A Delsarte–Yudin test of the cross-polytope in 5 dimensions as a ground state of −ln r on S⁴

N = 10 classical particles lie on the unit sphere in ℝ⁵, and r is the chord between two. The energy E sums −ln r over all 45 pairs, and E₀ is its minimum. The candidate is the vectors in ℝ⁵ with 1 entry ±1 and any others 0, normalized.

Bounds are rounded outwards (lower ones down, upper ones up).

A vector that shares j nonzero positions with a given one, i of them with the opposite sign, can be chosen in C(1, j) C(j, i) C(4, 1 − j) 2^(1 − j) ways, and the inner product is j − 2i.

With t = x·y = 1 − r²/2, a pair has f(t) = −½ ln(2 − 2t). The zonal polynomials of S⁴ are P₁ = t, P₂ = (5t² − 1)/4, P₃ = (7t³ − 3t)/4, P₄ = (21t⁴ − 14t² + 1)/8, … Decimals are calculated from unrounded values, and then rounded.
t | partners n | f | P₂ | P₃ | P₄
−1 | 1 | −0.693147181 | 1 | −1 | 1
0 | 8 | −0.34657359 | −1/4 | 0 | 1/8
So E/N = ½ Σ n f = −1.73286795. The candidate's structure factors S_k = 1 + Σ n P_k are S₁ = 0, S₂ = 0, S₃ = 0, S₄ = 3, so it's a 3-design. Any configuration's S_k are sums of squares, and for h = Σ c_k P_k,
2E/N = 10c₀ − h(1) + Σ n (f − h) + Σ_(k≥1) c_k S_k.
A bound needs h ≤ f and c₁, c₂, … ≥ 0.

Equality needs h to touch f at each of the candidate's values of t, tangentially except at −1. That takes degree 2, which the design's strength covers. The divided differences of f at −1, 0, 0 are
order 0: −0.693147181, −0.34657359, −0.34657359
order 1: 0.34657359, 0.5
order 2: 0.15342641
Newton's products expand as
t + 1 = 1 + P₁
(t + 1)t = 1/5 + P₁ + (4/5) P₂
So h = −0.315888308 + 0.5 P₁ + 0.122741128 P₂. The slack f − h = (t + 1)t² f⁽³⁾(ξ)/6 is nonnegative, like every derivative of f.

Hence E₀/N ≥ (10c₀ − h(1))/2 ≈ (10 × (−0.315888308) − 0.30685282)/2. Both slack sums vanish exactly on the candidate, so it is a ground state, and −1.732868 ≤ E₀/N ≤ −1.732867. Newton's products have no negative coefficient on P₁, P₂, …, so the proof works for every f with nonnegative derivatives: the candidate is universally optimal in Cohn and Kumar's sense.

Lower degrees give −1.797 (degree 1, contacts at −0.111).